Which operators carry a lower bound: 6 electrons in 5 orbitals of 1,2-dioxetane

1,2-dioxetane (C₂H₄O₂, SMILES C1COO1, with its heavy atoms numbered from the left). Bond lengths in Å: C1–O4 1.44; C1–H5 1.09. We keep 6 electrons in 5 localized RHF/6-31G* orbitals, and freeze the other 26. Filled in the mean field: 1 = σ(C1–O4), 2 = σ(C1–H5), 3 = p(O4). Empty: 4 = σ*(C1–O4), 5 = σ*(C1–H5).

Let a_p and b_p remove an up and a down electron from orbital p, and E_pq = a_p†a_q + b_p†b_q. Then H = Σ h_pq E_pq + ½ Σ (pq|rs) (E_pq E_rs − δ_qr E_ps) is defined by these rounded integrals, with h_pq = h_qp and (pq|rs) = (qp|rs) = (rs|pq). Any others are set to zero. That can drop small repulsion integrals, apart from their mean field, which we add to h. With that and the rounding, this H is only a model of the active space. Energies are in millihartree.
h11 = −3800, h22 = −2744, h33 = −3135, h44 = −2608, h55 = −1857, h12 = −107, h13 = −33, h14 = 271, h15 = −15, h23 = −73, h24 = −124, h25 = −253, h35 = 47, h45 = −77
(11|11) = 832, (11|22) = 386, (11|33) = 654, (11|44) = 681, (11|55) = 394, (22|22) = 706, (22|33) = 283, (22|44) = 443, (22|55) = 643, (33|33) = 789, (33|44) = 541, (33|55) = 288, (44|44) = 647, (44|55) = 449, (55|55) = 638
(12|12) = 10, (13|13) = 59, (14|14) = 176, (15|15) = 11, (24|24) = 27, (25|25) = 157, (34|34) = 24, (35|35) = 7, (45|45) = 26
(11|12) = 13, (11|14) = −105, (11|23) = 14, (11|24) = 38, (11|25) = 87, (11|35) = −18, (11|45) = 19, (22|12) = 10, (22|13) = 16, (22|14) = 86, (22|15) = 21, (22|23) = −10, (22|25) = 6, (22|35) = 22, (22|45) = 12, (33|14) = −177, (33|15) = −9, (33|23) = 8, (33|24) = 28, (33|25) = 41, (33|35) = −45, (33|45) = 15, (44|12) = 11, (44|14) = −19, (44|23) = 9, (44|24) = 23, (44|25) = 108, (44|35) = −10, (44|45) = 7, (55|12) = 7, (55|13) = 10, (55|14) = 87, (55|15) = 15, (55|23) = −8, (55|35) = 22
(12|13) = 8, (12|14) = 9, (12|15) = 9, (12|24) = 15, (12|25) = 8, (12|45) = 13, (13|24) = 6, (13|34) = −31, (13|45) = 11, (14|15) = 9, (14|25) = 36, (14|35) = 24, (14|45) = −7, (15|24) = 12, (15|45) = 15, (23|25) = 10, (24|25) = 6, (24|45) = 22, (25|35) = −6, (25|45) = −7

E₀ is the lowest energy of this finite-basis H for 6 electrons with total spin 0. ⟨H⟩ is linear in the moments γ_pq = ⟨E_pq⟩ and Γ(pq|rs) = ⟨E_pq E_rs⟩ − δ_qr γ_ps, the spin-free one- and two-electron reduced density matrices (RDMs). As H is real, we can take the state to be real, with γ_pq = γ_qp and Γ(pq|rs) = Γ(rs|pq) = Γ(qp|sr). Minimizing ⟨H⟩ over all values of the moments that meet a chosen set of necessary conditions is a semidefinite program, and gives a lower bound (the variational 2-RDM method, or bootstrap).

Our operators are the excitations E_pq, the triplet excitations M_pq = √6 b_p†a_q, the singlet pairs S_pq = b_q a_p + b_p a_q, the triplet pairs T_pq = √6 a_q a_p, the hole pairs S† and T†, and c_p = √2 a_p and c†. The square roots only clear fractions. Averaging a state over all directions of its spin leaves γ and Γ unchanged, so we always do so, for trial states too. Then γ and Γ determine the averages of our operators' products. Normal ordering gives
⟨E_pq†E_rs⟩ = δ_pr γ_qs + Γ(qp|rs)
⟨M_pq†M_rs⟩ = 3δ_pr γ_qs − Γ(qp|rs) − 2Γ(qs|rp)
⟨S_pq†S_rs⟩ = Γ(pr|qs) + Γ(ps|qr)
⟨T_pq†T_rs⟩ = Γ(pr|qs) − Γ(ps|qr)
For holes, add 2δ_pq w_rs + 2δ_rs w_pq − δ_ps w_rq − δ_rq w_ps to each Γ(pq|rs), where w = δ − γ.

The N-representability conditions that we impose are:
- Sum rules, two for the number of electrons and one for the total spin: R = Σ γ_pp − 6, R_pq = Σ_r Γ(pq|rr) − 5γ_pq and V_pq = Σ_r Γ(pr|rq) + γ_pq are zero.
- Box bounds: 0 ≤ γ_pp ≤ 2, 0 ≤ Γ(pp|qq) ≤ 4, and any other γ is within ±1 and Γ within ±2.
- ⟨A†A⟩ ≥ 0 for each single operator A above.
- The square O†O has ⟨O†O⟩ ≥ 0 for every real combination O of the operators in a chosen basis, so that their moment matrix ⟨A†B⟩ is positive semidefinite. It has a block for each type of operator, and the constant 1 counts as type E. Complete blocks give the P (S, T), Q (S†, T†) and G (E, M) conditions.

This H is small enough to diagonalize, so we do that first. To make a trial state, we take the main kets of the exact lowest state, and optimize and round their amplitudes. This trial state, which we don't normalize, gives an upper bound. In its kets, pq creates the singlet pair a_p†b_q† + a_q†b_p†, and pp creates a_p†b_p†.
ψ = 500|11 22 33⟩ − 45|11 33 55⟩ − 43|22 33 44⟩ − 8|14 25 33⟩ − 7|11 22 44⟩ − 6|11 33 44⟩ − 5|14 22 35⟩ + 4|14 22 33⟩ − 4|15 24 33⟩ + 4|33 44 55⟩ − 3|11 23 55⟩ + 2|11 22 35⟩ − 2|11 33 45⟩ − 2|12 33 44⟩ − 2|12 33 55⟩ − 2|22 33 45⟩
Its energy is U ≈ −11909.756, and its correlation energy, counted from its first ket, is 33. The orbitals hold 1.98, 1.98, 2.00, 0.02 and 0.02 electrons. By the gap we mean U minus the lower bound, and by a gain or loss a rise or fall of the lower bound. We also use E₀ to judge our progress and decide when to stop.

We start with all 111 operators in the basis. The bound is then −11911.009, and the gap is 1.253. Adding the T1 and T2 conditions as well, ⟨O†O + OO†⟩ ≥ 0 for every cubic O, would leave 0.162. The question is which of our operators the bound needs, if we let the gap grow to a limit of about 5.2. Choices are made before rounding, and ties or very near ties are broken arbitrarily. Gains, losses and computed bounds follow from the rounded gaps, so a very small gain or loss shows as zero. Moments, matrix entries, weights and other diagnostics are each rounded from unrounded values, so they can disagree in the last digits, or show as zero when small. Numbers are computed in floating point unless they are called proved. Proved bounds are rounded outwards, and the windows between them come from the printed numbers, as do percentages. By the minimizer we mean the optimal moments, taken near their analytic centre if they aren't unique.

Leaving aside the smallest blocks:
block | operators | gap without it | gap with no other block
E | 26 | 23.40 | 35.7
M | 25 | 3.36 | 245.5
S | 15 | 1.776 | 2719
S† | 15 | 2.892 | 2121
T | 10 | 1.253 | 7038
T† | 10 | 1.678 | 6953

The dual solution is a certificate: it writes ⟨H⟩ as the bound plus nonnegative terms, such as weighted squares. A term's slack is its value in ψ, so the slacks add up to the gap and show where the bound, or ψ, falls short. In a tight certificate, an operator's square can therefore have a large weight only if the operator nearly annihilates ψ. A certificate's split into squares isn't unique, so squares that we quote in different places can come from different splits.

These are some of the certificate's main squares:
weight | operator | slack
501 | E14 + 0.33 E55 + 0.33 E22 − 0.6 + … | 0.11
341 | E25 − 0.23 E55 − 0.22 E22 + 0.2 + … | 0.07
159 | S22† − 0.25 S23† + 0.09 S55† + 0.08 S11† + … | 0.05
107 | M14 − 0.2 M44 + 0.19 M34 + 0.16 M25 + … | 0.06
51 | E55 + E22 − 0.77 E31 − 0.96 + … | 0.46
35 | M25 − 0.12 M31 + 0.1 M55 − 0.09 M52 + … | 0.02
21 | S44 + 0.79 S55 + 0.5 S25 + 0.43 S14 + … | 0.03
The sum E22 + E55 counts the electrons in σ(C1–H5) and σ*(C1–H5) together, and that number fluctuates much less than its parts: its variance is 0.0012 in ψ, against 0.033 for E55 alone.
The sum E22 + E55 counts the electrons in σ(C1–H5) and σ*(C1–H5) together, and that number fluctuates much less than its parts: its variance is 0.0012 in ψ, against 0.033 for E22 alone.
To see why S22† and S55† go together, note that S22†|11 33 55⟩ = S55†|11 22 33⟩. These kets have amplitudes −45 and 500 in ψ, so they cancel in S22† + 0.09 S55†. Its square averages to 0.00071 in ψ, against 0.033 for S22† alone.

Losses from leaving out sum rules instead: the R_pp → 0.000; the other R_pq → 0.000; the spin rules → 0.094; all but R → 0.229.

We first remove the whole of blocks T, c and c†, which leaves a gap of 1.253. We then try removing each operator in turn, and drop E23, E32, E33, M11, M12, M21, M24, M33, M54, M55, S13, S15, S24, S34 and S35, which add little. That leaves a gap of 1.278. From here we remove one operator at a time. Removing an operator is like adding an infinite ε to its diagonal entry in the moment matrix. As ε grows, the bound falls at the rate Z, the operator's diagonal entry in the certificate's Gram matrix. But Z shrinks as other operators take over, at first over the range r = −Z/(dZ/dε). So Zr is a rough guide to the loss. It is usually too low, and far too low if the others can't take over fully. One extra solve gives Z and r for every operator, from the interior-point solver's Hessian on the central path at a barrier weight of gap/200. The first time, we try every removal by solving again. After that we try the four with the least Zr, five at random, and those that lost least when last tried. We take the one that loses least, and the tables show it with a random sample of the others that we tried.

Next we remove these, with the gap after each: E43 → 1.281; M13 → 1.285; M31 → 1.289; M45 → 1.296; M15 → 1.304; E13 → 1.314; M35 → 1.321.

With 69 operators left, the gap is 1.321. We try 10 removals, and show 6.
operator | Z | r | Zr | loss
E35 | 22 | 0.0022 | 0.048 | 0.813
M42 | 0.0024 | 4.5 | 0.011 | 0.011
M53 | 0.0048 | 3.4 | 0.016 | 0.015
S23 | 0.012 | 1.3 | 0.016 | 0.014
S25 | 11 | 0.0019 | 0.021 | 0.069
S23† | 43 | 0.0011 | 0.047 | 0.242
We remove M42, which moves an electron from σ(C1–H5) to σ*(C1–O4) and flips its spin.
The new minimizer has Γ(33|44) = 0.0336 (0.0323 in ψ) and Γ(34|34) = −0.035 (−0.028 in ψ; coefficient 24 in ⟨H⟩, counting every term with this moment). For A = M34, B = M43, C = M51 and D = M42,
⟨A†A⟩ = 3γ44 − 2Γ(33|44) − Γ(34|43) = 0.002673
⟨A†B⟩ = −3Γ(34|34) = 0.10619, ⟨B†B⟩ = 3γ33 − 2Γ(33|44) − Γ(34|43) = 5.945
⟨A†C⟩ = −2Γ(14|35) − Γ(15|34) = 0.0672, ⟨B†C⟩ = −2Γ(13|45) − Γ(15|43) = 0.002, ⟨C†C⟩ = 3γ11 − 2Γ(11|55) − Γ(15|51) = 5.90
⟨A†D⟩ = −3Γ(24|34) = −0.0174, ⟨B†D⟩ = 3γ23 − 2Γ(23|44) − Γ(24|43) = 0.00, ⟨C†D⟩ = −2Γ(12|45) − Γ(15|42) = 0.00, ⟨D†D⟩ = 3γ22 − 2Γ(22|44) − Γ(24|42) = 5.90
So O = A − 0.018B − 0.011C + 0.003D has ⟨O†O⟩ = −0.000039, against 0.00017 in ψ.

Next we remove M53, which leaves a gap of 1.347.

With 67 operators left, the gap is 1.347. We try 9 removals, and show 6.
operator | Z | r | Zr | loss
E31 | 8.1 | 0.0015 | 0.012 | 0.019
E34 | 13 | 0.0015 | 0.020 | 0.033
S22 | 0.28 | 0.22 | 0.062 | 0.446
S23 | 0.016 | 1.2 | 0.019 | 0.020
S55 | 24 | 0.0016 | 0.038 | 0.577
S24† | 1.7 | 0.011 | 0.019 | 0.030
We remove E31, which moves an electron from σ(C1–O4) to p(O4).

With 66 operators left, the gap is 1.366. We try 15 removals, and show 7.
operator | Z | r | Zr | loss
E15 | 23 | 0.0027 | 0.062 | 0.204
M34 | 31 | 0.0010 | 0.031 | 0.036
M43 | 0.014 | 1.7 | 0.024 | 0.033
S12 | 0.024 | 0.56 | 0.013 | 0.019
S23 | 0.013 | 1.2 | 0.016 | 0.011
S33† | 150 | 0.0046 | 0.69 | 111.1
S45† | 0.088 | 0.87 | 0.077 | 0.139
We remove S23, which takes a singlet pair from σ(C1–H5) and p(O4).
The new minimizer has Γ(25|25) = −0.1815 (−0.1783 in ψ; coefficient 157 in ⟨H⟩) and Γ(15|45) = −0.0006 (0.0000 in ψ; coefficient 30 in ⟨H⟩). For A = S55, B = S14, C = S22 and D = S23,
⟨A†A⟩ = 2Γ(55|55) = 0.034196
⟨A†B⟩ = 2Γ(15|45) = −0.00128, ⟨B†B⟩ = Γ(11|44) + Γ(14|41) = 0.00274
⟨A†C⟩ = 2Γ(25|25) = −0.36306, ⟨B†C⟩ = 2Γ(12|42) = 0.0006, ⟨C†C⟩ = 2Γ(22|22) = 3.964
⟨A†D⟩ = 2Γ(25|35) = 0.0326, ⟨B†D⟩ = Γ(12|43) + Γ(13|42) = −0.0001, ⟨C†D⟩ = 2Γ(22|23) = −0.001, ⟨D†D⟩ = Γ(22|33) + Γ(23|32) = 1.98
So O = A + 0.4B + 0.09C − 0.016D has ⟨O†O⟩ = −0.00012, against 0.00068 in ψ.

Next we remove S12, which leaves a gap of 1.396.

With 64 operators left, the gap is 1.396. We try 13 removals, and show 7.
operator | Z | r | Zr | loss
1 | 277 | 0.00014 | 0.039 | 0.037
E34 | 13 | 0.0013 | 0.017 | 0.025
M43 | 0.012 | 1.7 | 0.020 | 0.035
M51 | 0.0070 | 2.5 | 0.018 | 0.036
S33 | 0.016 | 2.0 | 0.032 | 0.039
S14† | 17 | 0.0029 | 0.049 | 4.75
T23† | 4.7 | 0.0022 | 0.010 | 0.034
We remove E34, which moves an electron from σ*(C1–O4) to p(O4).
The new minimizer has Γ(25|43) = 0.0008 (0.0001 in ψ; coefficient 0 in ⟨H⟩) and Γ(25|25) = −0.1816 (−0.1783 in ψ; coefficient 157 in ⟨H⟩). For A = E25, B = E34, C = E52 and D = E41,
⟨A†A⟩ = γ55 + Γ(25|52) = 0.01799
⟨A†B⟩ = Γ(25|43) = 0.00081, ⟨B†B⟩ = γ44 + Γ(34|43) = 0.0010
⟨A†C⟩ = Γ(25|25) = −0.1816, ⟨B†C⟩ = Γ(25|34) = 0.0031, ⟨C†C⟩ = γ22 + Γ(25|52) = 1.982
⟨A†D⟩ = Γ(14|25) = −0.047, ⟨B†D⟩ = Γ(14|34) = 0.000, ⟨C†D⟩ = Γ(14|52) = 0.01, ⟨D†D⟩ = γ11 + Γ(14|41) = 1.98
So O = A − 0.7B + 0.1C + 0.02D has ⟨O†O⟩ = −0.00064, against 0.00058 in ψ.

Next we remove M23, which leaves a gap of 1.450.

With 62 operators left, the gap is 1.450. We try 11 removals, and show 8.
operator | Z | r | Zr | loss
1 | 276 | 0.00015 | 0.041 | 0.039
E25 | 355 | 0.0072 | 2.6 | 3.45
M43 | 0.012 | 1.7 | 0.020 | 0.034
S33 | 0.018 | 2.0 | 0.036 | 0.041
S45 | 4.3 | 0.0045 | 0.019 | 0.038
S13† | 187 | 0.0025 | 0.47 | 0.383
T23† | 4.5 | 0.0022 | 0.010 | 24.06
T25† | 52 | 0.0014 | 0.073 | 0.438
We remove M43, which moves an electron from p(O4) to σ*(C1–O4) and flips its spin.
The new minimizer has Γ(33|44) = 0.0336 (0.0323 in ψ) and Γ(34|34) = −0.040 (−0.028 in ψ; coefficient 24 in ⟨H⟩). For A = M34, B = M43 and C = M51,
⟨A†A⟩ = 3γ44 − 2Γ(33|44) − Γ(34|43) = 0.0024
⟨A†B⟩ = −3Γ(34|34) = 0.120, ⟨B†B⟩ = 3γ33 − 2Γ(33|44) − Γ(34|43) = 5.95
⟨A†C⟩ = −2Γ(14|35) − Γ(15|34) = 0.073, ⟨B†C⟩ = −2Γ(13|45) − Γ(15|43) = 0.00, ⟨C†C⟩ = 3γ11 − 2Γ(11|55) − Γ(15|51) = 5.90
So O = A − 0.02B − 0.01C has ⟨O†O⟩ = −0.00089, against 0.00023 in ψ.

Next we remove M51, which leaves a gap of 1.492.

With 60 operators left, the gap is 1.492. We try 13 removals, and show 5.
operator | Z | r | Zr | loss
E15 | 21 | 0.0025 | 0.053 | 0.228
E51 | 0.024 | 1.4 | 0.034 | 0.052
M25 | 46 | 0.0030 | 0.14 | 0.638
M34 | 2.1 | 0.0039 | 0.008 | 0.017
T23† | 4.8 | 0.0022 | 0.011 | 24.04
We remove M34, which moves an electron from σ*(C1–O4) to p(O4) and flips its spin.
The new minimizer has Γ(34|44) = −0.0028 (0.0000 in ψ; coefficient 0 in ⟨H⟩). For A = M34 and B = M44,
⟨A†A⟩ = 3γ44 − 2Γ(33|44) − Γ(34|43) = 0.002
⟨A†B⟩ = −3Γ(34|44) = 0.0083, ⟨B†B⟩ = 3γ44 − 3Γ(44|44) = 0.002
So O = A − B has ⟨O†O⟩ = −0.013, against 0.0058 in ψ.

With 59 operators left, the gap is 1.509. We try 12 removals, and show 6.
operator | Z | r | Zr | loss
1 | 246 | 0.00016 | 0.039 | 0.024
E51 | 0.024 | 1.4 | 0.034 | 0.053
E54 | 20 | 0.013 | 0.26 | 0.530
M32 | 5.6 | 0.0045 | 0.025 | 0.043
S45 | 4.8 | 0.0042 | 0.020 | 0.051
T23† | 7.1 | 0.0022 | 0.016 | 24.03
We remove the constant. That makes E11 matter more: its loss rises from 0.100 to 0.975.

With 58 operators left, the gap is 1.533. We try 11 removals, and show 6.
operator | Z | r | Zr | loss
E15 | 24 | 0.0028 | 0.067 | 0.232
E51 | 0.027 | 1.4 | 0.038 | 0.056
M32 | 5.8 | 0.0064 | 0.037 | 0.054
S25 | 11 | 0.0021 | 0.023 | 0.066
S45 | 4.7 | 0.0044 | 0.021 | 0.047
S24† | 2.2 | 0.011 | 0.024 | 0.035
We remove S24†, which puts a singlet pair into σ(C1–H5) and σ*(C1–O4).
The new minimizer has Γ(23|42) = 0.019 (0.000 in ψ; coefficient 0 in ⟨H⟩) and γ34 = −0.009 (0.000 in ψ; coefficient 0 in ⟨H⟩). For A = S23† and B = S24†,
⟨A†A⟩ = 2 − γ22 − γ33 + Γ(22|33) + Γ(23|32) = 0.001
⟨A†B⟩ = −γ34 + Γ(22|34) + Γ(23|42) = 0.013, ⟨B†B⟩ = 2 − γ22 − γ44 + Γ(22|44) + Γ(24|42) = 0.014
So O = A − 0.6B has ⟨O†O⟩ = −0.010, against 0.0059 in ψ.

Next we remove M32, which leaves a gap of 1.603.

With 56 operators left, the gap is 1.603. We try 11 removals, and show 6.
operator | Z | r | Zr | loss
E51 | 0.027 | 1.5 | 0.041 | 0.056
S14 | 7.7 | 0.0038 | 0.029 | 0.060
S33 | 0.021 | 2.1 | 0.044 | 0.067
S45 | 5.1 | 0.0044 | 0.022 | 0.048
T23† | 6.7 | 0.0040 | 0.027 | 24.07
T35† | 14 | 0.0031 | 0.043 | 45.4
We remove S45, which takes a singlet pair from σ*(C1–O4) and σ*(C1–H5).
The new minimizer has Γ(44|45) = −0.0016 (0.0006 in ψ; coefficient 14 in ⟨H⟩), Γ(45|54) = −0.0026 (0.0001 in ψ; coefficient 26 in ⟨H⟩), Γ(14|15) = −0.014 (−0.008 in ψ; coefficient 18 in ⟨H⟩), Γ(11|11) = 1.98, Γ(14|14) = −0.175, Γ(44|44) = 0.0169 and Γ(44|55) = 0.0062. For O = S44 + S45 + 0.1 S11,
⟨O†O⟩ = 2Γ(44|44) + [Γ(44|55) + Γ(45|54)] + 0.02Γ(11|11) + 4Γ(44|45) + 0.4Γ(14|14) + 0.4Γ(14|15) = 0.0338 + 0.0036 + 0.0396 − 0.0064 − 0.0700 − 0.0056 = −0.0050, against 0.0030 in ψ.

Next we remove S25, which leaves a gap of 1.706.

With 54 operators left, the gap is 1.706. We try 15 removals, and show 9.
operator | Z | r | Zr | loss
E25 | 366 | 0.0080 | 2.9 | 8.91
E42 | 0.067 | 1.2 | 0.080 | 0.139
E51 | 0.047 | 1.7 | 0.080 | 0.139
M44 | 11 | 0.0060 | 0.066 | 0.121
S33 | 0.019 | 2.0 | 0.038 | 0.054
S25† | 42 | 0.0022 | 0.092 | 0.384
T13† | 242 | 0.020 | 4.8 | 2.07
T23† | 6.7 | 0.0045 | 0.030 | 24.06
T35† | 16 | 0.0026 | 0.042 | 45.3
We remove S33, which takes a singlet pair from p(O4).
The new minimizer has Γ(34|34) = −0.047 (−0.028 in ψ; coefficient 24 in ⟨H⟩), Γ(14|14) = −0.1745 (−0.170 in ψ; coefficient 176 in ⟨H⟩), Γ(24|24) = −0.038 (−0.024 in ψ; coefficient 27 in ⟨H⟩), Γ(11|11) = 1.982, Γ(12|12) = 0.00, Γ(13|13) = 0.00, Γ(22|22) = 1.98, Γ(23|23) = 0.00, Γ(33|33) = 2.00 and Γ(44|44) = 0.01648. For O = S44 + 0.09 S11 + 0.02 S22 + 0.02 S33,
⟨O†O⟩ = 2Γ(44|44) + 0.0162Γ(11|11) + 0.0008Γ(22|22) + 0.0008Γ(33|33) + 0.36Γ(14|14) + 0.08Γ(24|24) + 0.08Γ(34|34) + 0.0072Γ(12|12) + 0.0072Γ(13|13) + 0.0016Γ(23|23) = 0.06825 (diagonal) − 0.06962 (cross terms) = −0.00137, against 0.00067 in ψ.

Next we remove M22, which leaves a gap of 1.833.

With 52 operators left, the gap is 1.833. We try 11 removals, and show 9.
operator | Z | r | Zr | loss
E42 | 0.090 | 1.3 | 0.12 | 0.211
E51 | 0.049 | 1.7 | 0.083 | 0.155
M44 | 5.3 | 0.0068 | 0.036 | 0.065
S14 | 4.0 | 0.0063 | 0.025 | 0.059
S23† | 54 | 0.0034 | 0.18 | 132.9
S55† | 1.1 | 0.40 | 0.44 | 1.039
T23† | 6.1 | 0.0042 | 0.026 | 24.06
T24† | 6.4 | 0.052 | 0.33 | 0.530
T35† | 17 | 0.0021 | 0.036 | 45.4
We remove S14, which takes a singlet pair from σ(C1–O4) and σ*(C1–O4).
The new minimizer has Γ(15|45) = −0.0030 (0.0000 in ψ; coefficient 30 in ⟨H⟩), Γ(11|44) = 0.002, Γ(12|42) = 0.001, Γ(14|41) = 0.001, Γ(22|22) = 1.98, Γ(25|25) = −0.183 and Γ(55|55) = 0.0172. For O = S55 + 0.8 S14 + 0.1 S22,
⟨O†O⟩ = 2Γ(55|55) + 0.64[Γ(11|44) + Γ(14|41)] + 0.02Γ(22|22) + 3.2Γ(15|45) + 0.4Γ(25|25) + 0.32Γ(12|42) = 0.0344 + 0.0019 + 0.0396 − 0.0096 − 0.0732 + 0.0003 = −0.0066, against 0.0028 in ψ.

With 51 operators left, the gap is 1.892. We try 14 removals, and show 6.
operator | Z | r | Zr | loss
E11 | 36 | 0.015 | 0.54 | 1.66
M44 | 4.5 | 0.0059 | 0.027 | 0.041
S11 | 0.12 | 0.38 | 0.046 | 0.243
S34† | 138 | 0.0085 | 1.2 | 37.4
T23† | 8.2 | 0.0043 | 0.035 | 24.08
T35† | 16 | 0.0030 | 0.048 | 45.4
We remove M44, which flips the spin in σ*(C1–O4).
The new minimizer has Γ(24|45) = −0.0015 (0.0000 in ψ; coefficient 44 in ⟨H⟩) and Γ(25|25) = −0.183 (−0.178 in ψ; coefficient 157 in ⟨H⟩). For A = M25, B = M44 and C = M52,
⟨A†A⟩ = 3γ55 − 2Γ(22|55) − Γ(25|52) = 0.0517
⟨A†B⟩ = −2Γ(24|45) − Γ(25|44) = 0.0043, ⟨B†B⟩ = 3γ44 − 3Γ(44|44) = 0.0032
⟨A†C⟩ = −3Γ(25|25) = 0.549, ⟨B†C⟩ = −2Γ(24|45) − Γ(25|44) = 0.004, ⟨C†C⟩ = 3γ22 − 2Γ(22|55) − Γ(25|52) = 5.94
So O = A − 0.8B − 0.1C has ⟨O†O⟩ = −0.0029, against 0.0034 in ψ.

With 50 operators left, the gap is 1.933. We try 11 removals, and show 7.
operator | Z | r | Zr | loss
E12 | 25 | 0.012 | 0.30 | 0.412
E51 | 0.041 | 1.7 | 0.070 | 0.117
M25 | 38 | 0.0028 | 0.11 | 0.917
S11 | 0.12 | 0.34 | 0.041 | 0.224
S22 | 0.37 | 0.43 | 0.16 | 0.382
S15† | 6.5 | 0.019 | 0.12 | 0.213
T35† | 18 | 0.0028 | 0.050 | 45.5
We remove E51, which moves an electron from σ(C1–O4) to σ*(C1–H5).

Next we remove these, with the gap after each: E42 → 2.259; S15† → 2.514; S11 → 2.729; S25† → 3.09; S22 → 3.41; S44 → 3.41; S55 → 3.41.

With 42 operators left, the gap is 3.41. We try 14 removals, and show 9.
operator | Z | r | Zr | loss
E11 | 52 | 0.050 | 2.6 | 108.8
E12 | 41 | 0.013 | 0.53 | 1.73
S23† | 27 | 0.0041 | 0.11 | 133.3
S33† | 201 | 0.033 | 6.6 | 466
S34† | 118 | 0.0027 | 0.32 | 83.5
T12† | 8.4 | 0.034 | 0.29 | 129.4
T23† | 11 | 0.0090 | 0.10 | 25.45
T35† | 21 | 0.0072 | 0.15 | 135.2
T45† | 0.049 | 4.6 | 0.23 | 0.43
We remove T45†, which puts a triplet pair into σ*(C1–O4) and σ*(C1–H5). That makes E53 matter more: its loss rises from 2.24 to 4.55.
The new minimizer has Γ(15|34) = 0.07 (0.02 in ψ; coefficient 0 in ⟨H⟩). For A = T13† and B = T45†,
⟨A†A⟩ = 6 − 3γ11 − 3γ33 + Γ(11|33) − Γ(13|31) = 0.0011
⟨A†B⟩ = Γ(14|35) − Γ(15|34) = −0.150, ⟨B†B⟩ = 6 − 3γ44 − 3γ55 + Γ(44|55) − Γ(45|54) = 5.89
So O = A + 0.03B has ⟨O†O⟩ = −0.0026, against 0.0024 in ψ.

With 41 operators left, the gap is 3.84. We try 10 removals, and show 5.
operator | Z | r | Zr | loss
M25 | 40 | 0.015 | 0.60 | 1.28
M52 | 0.51 | 1.4 | 0.71 | 2.41
S23† | 26 | 0.0046 | 0.12 | 133.4
S45† | 0.16 | 3.1 | 0.50 | 1.55
T23† | 11 | 0.010 | 0.11 | 26.6
We remove M25, which moves an electron from σ*(C1–H5) to σ(C1–H5) and flips its spin.

Every removal that we try now would take the gap past our limit, so we stop. A check of all the removals shows that the cheapest, of M52, would raise it to 6.53. We end with these 40 operators, for which the bound is −11914.88 and the gap is 5.12:
Block E: all but the constant, E13, E23, E31, E32, E33, E34, E42, E43 and E51
Block M: M14, M41, M52
Block S†: all but S15†, S24† and S25†
Block T†: all but T45†

Losses don't add. Two operators that can stand in for each other lose more together than the sum, and two that need each other lose less. We try a random 40 of the 538 pairs that share an orbital or a block. These are the three that lose most relative to the sum, the two that lose least, and three more at random:
A | B | without A | without B | without both
E41 | T34† | 11.54 | 201.3 | 217.0
E44 | S45† | 14.61 | 2.59 | 70.8
E54 | M41 | 44.6 | 1.46 | 45.7
E54 | T15† | 44.6 | 44.5 | 88.9
S12† | S13† | 76.5 | 105.4 | 222.3
S12† | T23† | 76.5 | 26.7 | 149.7
S33† | S35† | 467 | 259.6 | 553
T24† | T35† | 129.1 | 135.4 | 203.3

The sum-of-squares certificate for the conditions that we chose, rounded to rational numbers and verified in exact arithmetic, proves E₀ ≥ −11914.88. These are some of its main squares:
weight | operator | slack
509 | E14 + 0.1 E55 − 0.1 E11 + 0.09 E41 + … | 0.5
277 | E25 + 0.22 E44 − 0.18 E55 + 0.16 E11 + … | 0.2
251 | S22† + 0.1 S55† + 0.04 S14† − 0.04 S23† + … | 0.2
105 | M14 − 0.09 M41 − 0.04 M52 | 0.8
75 | S11† − 0.54 S14† + 0.08 S44† + 0.06 S12† + … | 0.4
45 | E55 + 0.78 E22 − 0.78 E11 − 0.75 E44 + … | 0.4
Note that E14|22 33 44⟩ = E41|11 22 33⟩. These kets have amplitudes −43 and 500 in ψ, so they cancel in E14 + 0.086 E41. Its square averages to 0.0023 in ψ, against 0.017 for E14 alone.

With the trial state, we have proved −11914.88 ≤ E₀ ≤ −11909.75, a window of 5.13, or 16% of ψ's correlation energy. Our earlier diagonalization gave E₀ ≈ −11909.92, so the lower bound is off by 4.96 and the upper by 0.17.